Three charges in a plane: a lower bound from the local energy, built term by term

Particles 1 and 2 move in the xy plane with masses 1 and 10 and charges −1 and −1, around a fixed particle 3 of charge 4. The distances of 1 and 2 from 3 are a and b, and from each other u. Throughout, ∇² stands for Σ∇ᵢ²/mᵢ and ∇f·∇g for Σ∇ᵢf·∇ᵢg/mᵢ, summed over the moving particles. E is the ground-state energy. In units with ħ = 1, in which the Coulomb energy of unit charges at unit distance is 1,
  H = −∇²/2 + V, with V = −4/a − 4/b + 1/u.
A large variational calculation gives E ≈ −338.267 (computed), and the continuum starts at −320. The task is to prove a lower bound without a basis set.

The configurations are |a − b| ≤ u ≤ a + b. The cosines of the triangle's angles at 1, 2 and 3 are c₁ = (a² + u² − b²)/(2au), c₂ = (b² + u² − a²)/(2bu) and c = (a² + b² − u²)/(2ab). The lowest state is unique and has no nodes, so it is a function of a, b and u. With Δ = ∇²,
  |∇a|² = 1, |∇b|² = 1/10, |∇u|² = 11/10, ∇a·∇b = 0, ∇a·∇u = c₁, ∇b·∇u = c₂/10, Δa = 1/a, Δb = 1/(10b), Δu = 11/(10u).

The local energy of φ = exp(−S) is
  W = Hφ/φ = V + ΔS/2 − |∇S|²/2.
For any state ψ of this form, integration by parts gives ⟨ψ|H − W|ψ⟩ = ∫|∇ψ − ψ∇φ/φ|²/2 ≥ 0, so E ≥ inf W (Barta's inequality). Here S must be finite inside the region. It may have cusps, but no kink across a surface, which would add a delta function to W. W is concave in the coefficients of S, so optimizing them is a convex problem with one constraint for each configuration, and only a few constraints are active. Adding a multiple of f to S changes W at the rate Δf/2 − ∇S·∇f. It can raise the best bound by at most its coefficient times the sum of these rates, weighted by the active constraints' Lagrange multipliers. Limits are for ε → 0⁺. Where W diverges, the constraint is that its leading coefficient is not negative, and the rates are those of that coefficient. The rates use the printed coefficients. Multipliers and optimized values are only computed. The multipliers add up to 1, apart from those where W diverges, and negligible ones are left out. “Proved” means that W ≥ the bound, with its denominators cleared, was verified rigorously for all configurations by Bernstein subdivision. Proved bounds are rounded down, and the gaps and their percentages come from the bounds and E as printed.

Start with S = αa + βb + γu, for which
  W = (α − 8)/(2a) + (β − 80)/(20b) + (11γ + 20)/(20u) − α²/2 − β²/20 − 11γ²/20 − αγc₁ − βγc₂/10.
With γ = 0, β = 80 and α = 8, E ≥ −352 is proved, which leaves a gap of 14 to the computed E.
At the optimum, the active constraints are:
  (1) a = 1/ε + 0.05, b = 0.05, u = 1/ε (particle 1 far away, in line on the same side of 3): W → −α²/2 − αγ − β²/20 + βγ/10 − 11γ²/20 + β − 80, multiplier 1
  (2) a = 0.05 + ε, b = ε, u = 0.05 (particle 2 at 3, in line on the same side of 3): εW → β/20 − 4, multiplier 140
  (3) a = ε, b = 0.05 + ε, u = 0.05 (particle 1 at 3, in line on the same side of 3): εW → α/2 − 4, multiplier 16
Constraint (1) lies on a = 1/ε + ℓ, b = ℓ, u = 1/ε for some ℓ, where
  W → (β − 80)/(20ℓ) − (α + γ)²/2 − (β − γ)²/20.

Each new term comes from a scan of simple ones, with constants sized from the variational wave function. Every candidate in turn is added, with all the coefficients roughly optimized, and one is picked by how much of the gap it closes, with a penalty for a long Δf. The other candidates shown are sampled afterwards, favouring those that gain, but leaving out any that beat it or nearly tie. Pairs of the candidates shown are tried too, though some may be skipped. A pair is kept only if it looks clearly better than those tried that include the term picked and have no tiny coefficient. The search also tries dropping a term that it added earlier, or changing any constant in it. These tries are reported only when they are adopted.

Round 1. About 170 candidates are tried for a term δf, including these:
  f = a²/(b + u), Δf = 4/(b + u) − a²/(10b(b + u)²) − 11a²/(10u(b + u)²) − 4ac₁/(b + u)² + 2a²(6 + c₂)/(5(b + u)³).
  f = u²/(a + b), Δf = 22/(5(a + b)) − u²/(a(a + b)²) − u²/(10b(a + b)²) − 2u(10c₁ + c₂)/(5(a + b)²) + 11u²/(5(a + b)³).
  f = a²/(0.05 + a), Δf = 4/(0.05 + a) − 5a/(0.05 + a)² + 2a²/(0.05 + a)³.
One more from the sample is left out, because its weighted sum of rates is unreliable.
With all the coefficients optimized again:
  f | rates at (1), (2), (3) | weighted sum | best δ | bound
  a²/(b + u) | −9, −0.05, 0 | −16 | −0.75 | −346.2
  u²/(a + b) | 15, −0.05, −0.5 | 0 | no gain (meaning under about 1% of what is left to gain)
  a²/(0.05 + a) | −8, 0, 0 | −8 | no gain
Keep a²/(b + u), so that S = αa + βb + γu + δa²/(b + u).
With δ = −0.8, γ = −0.43, β = 79.22 and α = 8.1, E ≥ −346.8 is proved, which leaves a gap of 8.5.
At the optimum, the active constraints are:
  (1) a = 1/ε, b = 1/ε² + 1/ε, u = 1/ε² (both far away, in line on the same side of 3): W → −α²/2 + αγ − β²/20 − βγ/10 − 11γ²/20, multiplier 0.767
  (2) a = 1/ε², b = 1/ε, u = 1/ε² + 1/ε (both far away, in line on opposite sides of 3): W → −α²/2 − αγ − αδ − β²/20 − βγ/10 + βδ/5 − 11γ²/20 − 4γδ/5 − 7δ²/10, multiplier 0.23
  (3) a = 1/ε, b = 0.05, u = 1/ε + 0.05 (particle 1 far away, in line on opposite sides of 3): W → −α²/2 − αγ − αδ − β²/20 − βγ/10 + βδ/5 − 11γ²/20 − 4γδ/5 − 7δ²/10 + β − δ − 80, multiplier 0.003
  (4) a = 0.4ε, b = ε, u = 1.4ε (both at 3, in line on opposite sides of 3): εW → 5α/4 + β/20 + 11γ/28 + 10559δ/15120 − 93/7, multiplier 6
  (5) a = ε, b = 0.008ε, u = 1.008ε (both at 3, in line on opposite sides of 3): the coefficient of 1/ε in W, multiplier 1.2
Constraint (3) lies on a = 1/ε, b = ℓ, u = 1/ε + ℓ for some ℓ, where
  W → (β − δ − 80)/(20ℓ) − (α + γ + δ)²/2 − (β + γ − 2δ)²/20.

Round 2. About 170 candidates are tried for a term ηf, including these:
  f = b²/(0.1 + a + u), Δf = 2/(5(0.1 + a + u)) − b²/(a(0.1 + a + u)²) − 11b²/(10u(0.1 + a + u)²) − 2bc₂/(5(0.1 + a + u)²) + b²(21 + 20c₁)/(5(0.1 + a + u)³).
  f = ln(0.03 + a² + b² + u²), Δf = 240(11 + 50a² + 500b²)/(3 + 100a² + 100b² + 100u²)².
  f = au/(1 + a + b + u), Δf = 11a/(10u(1 + a + b + u)) + u/(a(1 + a + b + u)) + 2c₁/(1 + a + b + u) − a(33 + 20c₁ + 2c₂)/(10(1 + a + b + u)²) − au/(10b(1 + a + b + u)²) − u(3 + 2c₁)/(1 + a + b + u)² + 2au(11 + 10c₁ + c₂)/(5(1 + a + b + u)³).
  f = b²/(a + u), Δf = 2/(5(a + u)) − b²/(a(a + u)²) − 11b²/(10u(a + u)²) − 2bc₂/(5(a + u)²) + b²(21 + 20c₁)/(5(a + u)³).
  f = ln(0.1 + a² + b² + u²), Δf = 8(11 + 15a² + 150b²)/(1 + 10a² + 10b² + 10u²)².
With all the coefficients optimized again:
  f | rates at (1), (2), (3), (4), (5) | weighted sum | best η | bound
  b²/(0.1 + a + u) | −7.9, 0, 0, 0, 0 | −6.1 | −0.65 | −342.6
  ln(0.03 + a² + b² + u²) | 0, 0, 0, 0, 0 | 0 | no gain
  au/(1 + a + b + u) | −4.3, −3.4, −3.7, 0, 0 | −4.1 | −0.84 | −345.3
  b²/(a + u) | −7.9, 0, 0, 0.25, 0.099 | −4.4 | −0.64 | −343.7
  ln(0.1 + a² + b² + u²) | 0, 0, 0, 0, 0 | 0 | no gain
Keep b²/(0.1 + a + u), so that S = αa + βb + γu + δa²/(b + u) + ηb²/(0.1 + a + u).
With η = −0.6, δ = −0.65, γ = −0.65, β = 79.36 and α = 8.03, E ≥ −342.8 is proved, which leaves a gap of 4.5.
At the optimum, the active constraints are:
  (1) a = 1/ε² + 1/ε, b = 1/ε, u = 1/ε² (both far away, in line on the same side of 3): W → −α²/2 − αγ − αδ − β²/20 + βγ/10 − 11γ²/20 − γδ − δ²/2, multiplier 0.6263
  (2) a = 1/ε², b = 1/ε, u = 1/ε² + 1/ε (both far away, in line on opposite sides of 3): W → −α²/2 − αγ − αδ − β²/20 − βγ/10 + βδ/5 − 11γ²/20 − 4γδ/5 − 7δ²/10, multiplier 0.37
  (3) a = 0.004, b = 0.0001, u = 0.0041 (in line on opposite sides of 3): multiplier 0.003
  (4) a = 1/ε, b = 1/ε² + 1/ε, u = 1/ε² (both far away, in line on the same side of 3): W → −α²/2 + αγ − β²/20 − βγ/10 − βη/10 − 11γ²/20 − γη/10 − η²/20, multiplier 0.0007
  (5) a = 0.8ε, b = ε, u = 1.8ε (both at 3, in line on opposite sides of 3): εW → 5α/8 + β/20 + 11γ/36 + 1151δ/2205 − 76/9, multiplier 6.8
  (6) a = ε, b = 0.033ε, u = 1.033ε (both at 3, in line on opposite sides of 3): the coefficient of 1/ε in W, multiplier 4.2

Round 3. About 170 candidates are tried for a term ζf, including these:
  f = u²/(0.1 + a + b + u), Δf = 22/(5(0.1 + a + b + u)) − u²/(a(0.1 + a + b + u)²) − u²/(10b(0.1 + a + b + u)²) − u(55 + 40c₁ + 4c₂)/(10(0.1 + a + b + u)²) + 2u²(11 + 10c₁ + c₂)/(5(0.1 + a + b + u)³).
  f = 1/(0.5 + b + u), Δf = −1/(10b(0.5 + b + u)²) − 11/(10u(0.5 + b + u)²) + 2(6 + c₂)/(5(0.5 + b + u)³).
  f = a²/(0.2 + a), Δf = 4/(0.2 + a) − 5a/(0.2 + a)² + 2a²/(0.2 + a)³.
  f = u²/(1 + a + b + u), Δf = 22/(5(1 + a + b + u)) − u²/(a(1 + a + b + u)²) − u²/(10b(1 + a + b + u)²) − u(55 + 40c₁ + 4c₂)/(10(1 + a + b + u)²) + 2u²(11 + 10c₁ + c₂)/(5(1 + a + b + u)³).
  f = ln(0.2 + u), Δf = 11/(2u(1 + 5u)²).
With all the coefficients optimized again:
  f | rates at (1), (2), (3), (4), (5), (6) | weighted sum | best ζ | bound
  u²/(0.1 + a + b + u) | 4.64, −7.37, 16.7, 4.77, 0, 0 | 0.23 | no gain
  1/(0.5 + b + u) | 0, 0, −2400, 0, −1.4, −8.2 | −51 | −0.079 | −342.0
  a²/(0.2 + a) | −6.7, −6.7, 9.3, −8.7, 0, 0 | −6.7 | −0.64 | −340.9
  u²/(1 + a + b + u) | 4.64, −7.37, 2.03, 4.77, 0, 0 | 0.19 | no gain
  ln(0.2 + u) | 0, 0, 570, 0, 1.5, 2.7 | 23 | 0.024 | −342.4
Keep a²/(0.2 + a), so that S = αa + βb + γu + δa²/(b + u) + ηb²/(0.1 + a + u) + ζa²/(0.2 + a).
With ζ = −0.64, η = −0.8, δ = −0.53, γ = −0.65, β = 79.54 and α = 8.04, E ≥ −341 is proved, which leaves a gap of 2.7.
At the optimum, the active constraints are:
  (1) a = 0.1064, b = 0.006, u = 0.1056 (81° apart as seen from 3): multiplier 0.635
  (2) a = 1/ε² + 1/ε, b = 1/ε, u = 1/ε² (both far away, in line on the same side of 3): W → −α²/2 − αγ − αδ − αζ − β²/20 + βγ/10 − 11γ²/20 − γδ − γζ − δ²/2 − δζ − ζ²/2, multiplier 0.16
  (3) a = 0.0601, b = 0.0027, u = 0.0628 (in line on opposite sides of 3): multiplier 0.14
  (4) a = 0.01, b = 0.038, u = 0.028 (in line on the same side of 3): multiplier 0.05
  (5) a = 0.14, b = 1/ε, u = 1/ε + 0.14 (particle 2 far away, in line on opposite sides of 3): multiplier 0.01
  (6) a = 1/ε + 0.05, b = 0.05, u = 1/ε (particle 1 far away, in line on the same side of 3): W → −α²/2 − αγ − αδ − αζ − β²/20 + βγ/10 − 11γ²/20 − γδ − γζ − δ²/2 − δζ − ζ²/2 + β − δ − 80, multiplier 0.005
Constraint (5) lies on a = ℓ, b = 1/ε, u = 1/ε + ℓ for some ℓ, where
  W → (α − η − 8)/(2ℓ) − (β + γ + η)²/20 + 2ζ/(0.2 + ℓ) − 5ζℓ/(2(0.2 + ℓ)²) + ζℓ²/(0.2 + ℓ)³ − (α + γ − 2η + 2ζℓ/(0.2 + ℓ) − ζℓ²/(0.2 + ℓ)²)²/2.

Round 4. About 170 candidates are tried for a term κf, including these:
  f = b(u − a)/(0.1 + a + u).
  f = au/(0.1 + a + u)², Δf = 11a/(10u(0.1 + a + u)²) + u/(a(0.1 + a + u)²) + 2c₁/(0.1 + a + u)² − a(33 + 20c₁)/(5(0.1 + a + u)³) − 2u(3 + 2c₁)/(0.1 + a + u)³ + 3au(21 + 20c₁)/(5(0.1 + a + u)⁴).
  f = ln(0.1 + u²), Δf = 44/(1 + 10u²)².
  f = ln(0.05 + b² + u²), Δf = 32(3 + 5a² + 50b²)/(1 + 20b² + 20u²)².
  f = (u − a)²/(0.03 + b)², Δf = −2(u − a)/(a(0.03 + b)²) + 11(u − a)/(5u(0.03 + b)²) + (21 − 20c₁)/(5(0.03 + b)²) − (u − a)²/(5b(0.03 + b)³) − 4c₂(u − a)/(5(0.03 + b)³) + 3(u − a)²/(5(0.03 + b)⁴).
With all the coefficients optimized again:
  f | rates at (1), (2), (3), (4), (5), (6) | weighted sum | best κ | bound
  b(u − a)/(0.1 + a + u) | −0.015, 0, 0.48, −8.5, 2.2, 0 | −0.35 | −0.21 | −340.82
  au/(0.1 + a + u)² | −4.5, 0, −8.6, 5.5, 0, 0 | −3.8 | −0.13 | −340.56
  ln(0.1 + u²) | 7.1, 0, 2.7, 22, 0, 0 | 6.0 | 0.12 | −340.35
  ln(0.05 + b² + u²) | 12, 0, 6.7, 34, 0, 0 | 10 | 0.11 | −340.21
  (u − a)²/(0.03 + b)² | 77, 0, 22, 720, 0, −62 | 88 | 0.00091 | −340.82
Keep ln(0.05 + b² + u²), so that S = αa + βb + γu + δa²/(b + u) + ηb²/(0.1 + a + u) + ζa²/(0.2 + a) + κ ln(0.05 + b² + u²).
With κ = 0.11, ζ = −1.2, η = −1.5, δ = −0.5, γ = −1.02, β = 79.58 and α = 8.2, E ≥ −340.3 is proved, which leaves a gap of 2.0.
At the optimum, the active constraints are:
  (1) a = 0.1731, b = 0.0066, u = 0.1735 (92° apart as seen from 3): multiplier 0.63
  (2) a = 0.0761, b = 0.0046, u = 0.0737 (57° apart as seen from 3): multiplier 0.28
  (3) a = 0.043, b = 0.203, u = 0.24 (146° apart as seen from 3): multiplier 0.05
  (4) a = 0.008, b = 0.0206, u = 0.0126 (in line on the same side of 3): multiplier 0.04

Round 5. About 160 candidates are tried for a term νf, including these:
  f = ln(1/2000 + b²), Δf = 800/(1 + 2000b²)².
  f = ln(0.01 + a + b − u), Δf = 1/(a(0.01 + a + b − u)) + 1/(10b(0.01 + a + b − u)) − 11/(10u(0.01 + a + b − u)) − (11 − 10c₁ − c₂)/(5(0.01 + a + b − u)²).
  f = u²/(a + b).
  f = ln(1/200 + a + b − u), Δf = 1/(a(1/200 + a + b − u)) + 1/(10b(1/200 + a + b − u)) − 11/(10u(1/200 + a + b − u)) − (11 − 10c₁ − c₂)/(5(1/200 + a + b − u)²).
With all the coefficients optimized again:
  f | rates at (1), (2), (3), (4) | weighted sum | best ν | bound
  ln(1/2000 + b²) | 140, 230, −76, −230 | 140 | 0.0022 | −339.98
  ln(0.01 + a + b − u) | −360, −640, 79, −2800 | −510 | −0.00034 | −340.09
  u²/(a + b) | −2.7, 10, −20, 100 | 4.1 | 0.19 | −339.83
  ln(1/200 + a + b − u) | −750, −1200, −190, −4400 | −990 | −0.00016 | −340.12
Keep u²/(a + b), so that S = αa + βb + γu + δa²/(b + u) + ηb²/(0.1 + a + u) + ζa²/(0.2 + a) + κ ln(0.05 + b² + u²) + νu²/(a + b).
With ν = 0.2, κ = 0.11, ζ = −1.17, η = −1.6, δ = −0.47, γ = −1.413, β = 79.783 and α = 8.28, E ≥ −339.87 is proved, which leaves a gap of 1.6.

In all, S = 8.28a + 79.783b − 1.413u − 0.47a²/(b + u) − 1.6b²/(0.1 + a + u) − 1.17a²/(0.2 + a) + 0.11 ln(0.05 + b² + u²) + 0.2u²/(a + b)
gives E ≥ −339.87. The gap is 12% of the first one, and 8.8% of the binding energy. Optimized, all the terms give −339.83, and leaving out one that was added earlier would give:
  without a²/(b + u): −343.7
  without b²/(0.1 + a + u): −346.0
  without a²/(0.2 + a): −342.6
  without ln(0.05 + b² + u²): −340.7